Proving Temple's hypothesis for ¹Σ⁺, ³Σ⁺ and ³Π in BHe⁵⁺ at R = 2.5 bohr

Two electrons move in the continuum around fixed nuclei: B and He are a distance R apart, where R = 2.5. In atomic units Ĥ = h₁ + h₂ + 1/r₁₂, with h = −∇²/2 − 5/r_B − 2/r_He. Energies omit the nuclear repulsion, 10/2.5 = 4. The point group is C∞v, of whose rotations about the z axis only multiples of 45° are used to sort the states. In each of the sectors ¹Σ⁺ (totally symmetric), ³Σ⁺ and ³Π (transforming like x), the levels are E₀ ≤ E₁ ≤ …, with each multiplet counted once. How much repulsion must a bound on E₁ keep for Temple's inequality to bound E₀?

Bounds are rounded outwards (lower ones and ρ down, upper ones up). Gaps and widths come from the printed numbers, and the gaps are rounded up.

For a normalized ψ of K symmetrized correlated Gaussians, λ = ⟨Ĥ⟩ is an upper bound and r = (Ĥ − λ)ψ is the residual. If λ < ρ ≤ E₁, then (Ĥ − E₀)(Ĥ − ρ) ≥ 0, which gives Temple's E₀ ≥ λ − ‖r‖²/(ρ − λ). Even with half its kinetic energy, h is certified to stay above −29. So with T the electrons' kinetic energy and any s > 0, Ĥ + c ≥ (T + s)/2 for c = 58 + s/2. Dividing the product by Ĥ + c discounts the residual's short wavelengths, and gives the weighted bound E₀ ≥ λ − μ(ρ + c)/(ρ − λ) for a certified μ ≥ 2⟨r|(T + s)⁻¹|r⟩. Both norms are rounded up far enough to cover the rounding of λ.

The states of h below −1.59 are counted by the eigenvalues above 1 of its Birman–Schwinger kernel. Expanding that in 1300 Sturmians, with a bound on the rest, shows that eigenvalue number 19 is at most 0.953, so there are only 18: 8×σ + 4×π + δ. Gaussian orbitals |i⟩ approximate those, and 3×π + 7×σ + δ more, marked °, allow for correlation. Bounds on their residuals prove h ≥ Σ eᵢ|i⟩⟨i| − 1.59(1 − P), where P projects on all 33. These are the main ones used below, with their radius about the centre of charge, their mean inverse distance from each kind of centre (which shows where they sit) and their e:

orbital | √⟨r²⟩ | ⟨1/r_B⟩ | ⟨1/r_He⟩ | e
1σ | 0.792 | 5.00 | 0.40 | −13.308
2σ | 1.33 | 0.88 | 1.06 | −4.325
1π | 1.26 | 1.25 | 0.40 | −3.906
3σ | 1.65 | 0.80 | 1.53 | −3.782
4σ | 1.6 | 1.27 | 0.32 | −3.767
2π | 2.0 | 0.56 | 0.60 | −2.394
5σ | 2.4 | 0.54 | 0.43 | −2.131
6σ | 2.0 | 0.66 | 0.79 | −2.035
3π | 2.6 | 0.59 | 0.29 | −1.950
8σ | 3.2 | 0.37 | 0.60 | −1.731
4π | 2.6 | 0.46 | 0.54 | −1.667
5π° | 2.2 | 0.97 | 0.34 | −0.955
9σ° | 2.1 | 0.65 | 0.84 | −0.912
10σ° | 2.1 | 0.94 | 0.73 | −0.820
6π° | 1.4 | 1.46 | 0.40 | −0.105

Without repulsion a configuration has its bare energy, the sum of its e. A state with an electron outside P is only known to lie above −13.308 − 1.59 = −14.898, a ceiling on every bound from these orbitals. Bazley's projection restores part of the repulsion: by Cauchy–Schwarz, 1/r₁₂ is at least the operator that is (Q r₁₂ Q)⁻¹ on a set Q of configurations and 0 elsewhere, so that replacement lowers every level. A bound is set either by an eigenvalue of the matrix inside Q or by something left outside. Q starts from the lowest two configurations. Each later step adds the lowest one outside if that holds the bound down, and otherwise the one that gains most at that step. The first few give a certificate: with their bare energies D on a diagonal and a rounded matrix M ≥ Q r₁₂ Q, completing squares in D + M⁻¹ − x leaves as many negative ones as there are eigenvalues below x. That is done with the exact M⁻¹ and shown rounded, without terms under 0.0005, and rounding M and x can leave it a little below the table's row for the same configurations. The conclusions use each table's last row, and not these short certificates. Each table also shows how far below λ the two bounds on E₀ fall with that ρ, rounded up.

¹Σ⁺ has 15·16/2 (σ⊗σ) + 7·8/2 (π⊗π) + 2·3/2 (δ⊗δ) = 151 configurations. With K = 64 (1.6 s), λ = −23.6320155, ‖r‖² = 3.84, s = 20, c = 68 and μ = 4.62×10⁻⁶.

added to Q | its bare energy | ρ set by | ρ | ρ − λ | Temple gap | weighted gap
nothing |  | 1σ 2σ | −17.633 | 5.9990155 | 0.641 | 0.0000388
(1σ)² | −13.308 − 13.308 = −26.616 | 1σ 2σ | −17.633 | 5.9990155 | 0.641 | 0.0000388
1σ 2σ | −13.308 − 4.325 = −17.633 | 1σ 3σ | −17.090 | 6.5420155 | 0.587 | 0.0000360
1σ 3σ | −13.308 − 3.782 = −17.090 | 1σ 4σ | −17.075 | 6.5570155 | 0.586 | 0.0000359
1σ 4σ | −13.308 − 3.767 = −17.075 | Q's matrix | −17.029 | 6.6030155 | 0.582 | 0.0000357
1σ 5σ | −13.308 − 2.131 = −15.439 | Q's matrix | −17.024 | 6.6080155 | 0.582 | 0.0000357
1σ 9σ° | −13.308 − 0.912 = −14.220 | Q's matrix | −17.021 | 6.6110155 | 0.581 | 0.0000357
all 151 |  | Q's matrix | −17.006 | 6.6260155 | 0.580 | 0.0000356

Dropping the repulsion already gives ρ > λ. For the first three, with x = −17.03:

rows of M | rows of M⁻¹, to four decimals | diagonal of D + M⁻¹ − x
0.438  −0.063  −0.058 | 2.3181  0.1372  0.1151 | −7.2679
−0.063  1.633  −0.678 | 0.1372  0.7222  0.2517 | 0.1192
−0.058  −0.678  1.977 | 0.1151  0.2517  0.5955 | 0.5355

The quadratic form is about −7.268(v₁ − 0.019v₂ − 0.016v₃)² + 0.537(v₃ + 0.472v₂)² + 0.0018v₂². Outside Q nothing is below 1σ 4σ at −17.075, so E₁ ≥ −17.075.

³Σ⁺ has 15·14/2 (σ⊗σ) + 7·6/2 (π⊗π) + 2·1/2 (δ⊗δ) = 127 configurations. With K = 256 (19 s), λ = −17.009268, ‖r‖² = 2.34, s = 20, c = 68 and μ = 5.19×10⁻⁶.

added to Q | its bare energy | ρ set by | ρ | ρ − λ | Temple gap | weighted gap
nothing |  | 1σ 3σ | −17.090 | −0.080732 | no bound | no bound
1σ 2σ | −13.308 − 4.325 = −17.633 | 1σ 4σ | −17.075 | −0.065732 | no bound | no bound
1σ 3σ | −13.308 − 3.782 = −17.090 | Q's matrix | −17.038 | −0.028732 | no bound | no bound
1σ 4σ | −13.308 − 3.767 = −17.075 | Q's matrix | −16.423 | 0.586268 | 4.00 | 0.000457
1σ 6σ | −13.308 − 2.035 = −15.343 | Q's matrix | −16.399 | 0.610268 | 3.84 | 0.000439
1σ 10σ° | −13.308 − 0.820 = −14.128 | Q's matrix | −16.385 | 0.624268 | 3.75 | 0.000430
1σ 8σ | −13.308 − 1.731 = −15.039 | Q's matrix | −16.376 | 0.633268 | 3.70 | 0.000424
all 127 |  | Q's matrix | −16.327 | 0.682268 | 3.43 | 0.000394

In this order it takes three configurations to lift ρ above λ. For the first three, with x = −16.424:

rows of M | rows of M⁻¹, to four decimals | diagonal of D + M⁻¹ − x
1.654  −0.658  −0.076 | 0.6992  0.2316  0.0540 | −0.5098
−0.658  1.996  −0.040 | 0.2316  0.5781  0.0352 | −0.0879
−0.076  −0.040  1.156 | 0.0540  0.0352  0.8698 | 0.2188

The quadratic form is about −0.510(v₁ − 0.454v₂ − 0.106v₃)² + 0.225(v₃ + 0.266v₂)² + 0.0013v₂². Outside Q nothing is below 1σ 5σ at −15.439, so E₁ ≥ −16.424, against the table's −16.423.

³Π has 15·7 (σ⊗π) + 7·2 (π⊗δ) = 119 configurations. With K = 128 (7.2 s), λ = −16.15070, ‖r‖² = 3.76, s = 20, c = 68 and μ = 3.81×10⁻⁵. This ψ also reaches ³Φ, which Bazley's bound puts above −14.898.

added to Q | its bare energy | ρ set by | ρ | ρ − λ | Temple gap | weighted gap
nothing |  | 1σ 2π | −15.702 | 0.44870 | 8.38 | 0.00445
1σ 1π | −13.308 − 3.906 = −17.214 | 1σ 2π | −15.702 | 0.44870 | 8.38 | 0.00445
1σ 2π | −13.308 − 2.394 = −15.702 | 1σ 3π | −15.258 | 0.89270 | 4.22 | 0.00226
1σ 3π | −13.308 − 1.950 = −15.258 | Q's matrix | −15.235 | 0.91570 | 4.11 | 0.00220
1σ 5π° | −13.308 − 0.955 = −14.263 | Q's matrix | −15.224 | 0.92670 | 4.06 | 0.00217
1σ 4π | −13.308 − 1.667 = −14.975 | Q's matrix | −15.214 | 0.93670 | 4.02 | 0.00215
1σ 6π° | −13.308 − 0.105 = −13.413 | Q's matrix | −15.207 | 0.94370 | 3.99 | 0.00214
all 119 |  | Q's matrix | −15.198 | 0.95270 | 3.95 | 0.00212

Dropping the repulsion already gives ρ > λ. For the first three, with x = −15.235:

rows of M | rows of M⁻¹, to four decimals | diagonal of D + M⁻¹ − x
1.074  −0.207  −0.266 | 0.9742  0.0837  0.1090 | −1.0048
−0.207  2.214  0.150 | 0.0837  0.4609  −0.0207 | −0.0061
−0.266  0.150  2.263 | 0.1090  −0.0207  0.4561 | 0.4331

The quadratic form is about −1.005(v₁ − 0.083v₂ − 0.108v₃)² + 0.445(v₃ − 0.026v₂)² + 0.0006v₂². Outside Q nothing is below 1σ 4π at −14.975, so E₁ ≥ −15.235.

Below, E₀ is enclosed by λ and the smallest gap. Separate Ritz calculations bound E₁ from above. The width of E₀'s enclosure is given relative to the ionization energy (the ion's ground energy, from a separate trial function, less this level's upper bound: −13.300 + 23.632 = 10.332 for ¹Σ⁺, −13.300 + 17.009 = 3.709 for ³Σ⁺, −13.300 + 16.150 = 2.850 for ³Π).

sector | leading configurations of E₀ → E₁ (uncertified) | E₀ | width | E₁ | E₁ − E₀
¹Σ⁺ | (1σ)² (98%) → 1σ 2σ (75%) | [−23.6320511, −23.6320155] | 0.00034% | [−17.006, −16.993] | [6.626, 6.640]
³Σ⁺ | 1σ 2σ (80%) → 1σ 3σ (73%) | [−17.009662, −17.009268] | 0.011% | [−16.327, −16.311] | [0.682, 0.699]
³Π | 1σ 1π (96%) → 1σ 2π (94%) | [−16.15282, −16.15070] | 0.074% | [−15.198, −15.168] | [0.952, 0.985]

The second Ritz value of ψ's Gaussians, −16.080 in ¹Σ⁺ and −15.163 in ³Π, is above E₁ and would be a false ρ. The lowest triplet is ³Σ⁺, as the same methods give ³Π ≥ −16.15282 and at least −14.898 in every other sector.